Band bottom of a tetragonal array of antidots with space group P4/mnc

A particle in the infinite continuum has H = −∇²/(4π²) + V. The cell is spanned by perpendicular vectors of lengths 1, 1 and 0.8. With centres in fractional coordinates, V = 15 in cubes of side 0.3 (parallel to the axes) centred at (0.2, 3/4, 0), (1/4, 0.2, 0), (1/4, 0.7, 1/2), (0.3, 1/4, 1/2), (0.7, 3/4, 1/2), (3/4, 0.3, 1/2), (3/4, 0.8, 0) and (0.8, 1/4, 0); and V = 0 elsewhere. Bound its least energy E₀.

Bounds are rounded outwards (lower ones down, upper ones up), and each term in a sum's upper bound is rounded up. Percentage widths come from the printed numbers.

The cubes fill f = 8×0.3³/0.8 ≈ 0.2700 of the cell. So ⟨V⟩ ≈ 4.050, its variance is σ² ≈ 44.35, and 0 ≤ E₀ ≤ 4.05. Wave vectors are listed in the reciprocal basis, so exp(2πi G·r) is periodic for integers G = (h, j, l), and |G|² = h² + j² + 1.5625l². The ground state is periodic, and every wave but the constant has kinetic energy t = |G|² ≥ 1. Temple's bound fails, since 1 doesn't exceed ⟨V⟩. Capping all those t at 1 lowers H to 1 + V minus the projector on the constant. So E is a lower bound if 1 + V − E is positive, with harmonic mean at least 1. At E = 0.25 that mean is 1/(0.27/15.75 + 0.73/0.75) ≈ 1.010.

The Fourier coefficients are V(G) = V f F S, where F is the product of sin x/x at x = π × side × each Cartesian component of G, and S is the mean of exp(−2πi G·r) over the centres. Let w sum |V(G)|² over a set of equivalent G, so that by Parseval the w total σ². Among the first shells, it vanishes for (1, 0, 0), (0, 0, 1), (1, 1, 0), (1, 1, 1) and (2, 0, 1). Off the constant, H ≥ t, so by the Schur complement any E below 1 with Σ w/(t − E) ≤ ⟨V⟩ − E is a lower bound. Try E = −2.08, with F and w calculated from unrounded values:

G | count | t | F | S | w | w/(t + 2.08) ≤
(1, 0, 1) | 8 | 2.5625 | 0.673 | 0.155 | 1.42 | 0.306
(2, 0, 0) | 4 | 4 | 0.505 | −0.905 | 13.665 | 2.248
(2, 1, 0) | 8 | 5 | 0.433 | 0.294 | 2.13 | 0.301

The remaining 27.135, or 61% of σ², has t ≥ 6.25 and adds at most 3.258. The total, 6.113, is under ⟨V⟩ − E ≥ 6.129, so E₀ ≥ −2.08, which is worse than 0.25, and even than min V.

Now keep all waves below t = Λ, and write [g] for a function's matrix in them. Schur's bound subtracts ([V²] − [V]²)/(Λ − E) from [V]. Capping the kinetic energy at Λ replaces [V] by [1/(Λ + V − E)]⁻¹ − Λ + E, since a positive g is at least [1/g]⁻¹. Either way, E is a lower bound if t plus that matrix has no eigenvalue below E.

waves | Λ | Ritz (upper) | Schur | capped | width/(⟨V⟩ − E₀) | time
1 | 1 | 4.05 | −4.31 | 0.25 | 151% | 3 ms
19 | 3.56 | 2.85 | −2.77 | 0.80 | 81% | 4 ms
47 | 6.25 | 1.76 | −0.64 | 1.07 | 27% | 6 ms
153 | 13 | 1.68 | 0.80 | 1.28 | 16% | 29 ms
395 | 24.25 | 1.58 | 1.31 | 1.40 | 7.1% | 0.2 s
1011 | 45 | 1.526 | 1.439 | 1.457 | 2.7% | 2.4 s

So 1.457 ≤ E₀ ≤ 1.526. The table's percentages take ⟨V⟩ − E₀ as 2.524. From 153 waves on, the width falls about as Λ^−1.4. The Ritz state has kinetic energy 0.93, and 4.0% of its weight in the cubes, which fill 27%.

Second-order perturbation theory has Σw/t ≈ 0.554 + 3.416 + 0.426, plus at most 4.342. Its energy, in [−4.69, −0.34], is provably too low.

At other strengths:

V scaled by | ⟨V⟩ | capped, one wave | E₀ from 395 waves
−1 | −4.05 | −14.29 | [−10.36, −9.98]
0.25 | 1.01 | 0.22 | [0.704, 0.732]
1 | 4.05 | 0.25 | [1.40, 1.58]
4 | 16.20 | 0.26 | [1.86, 2.40]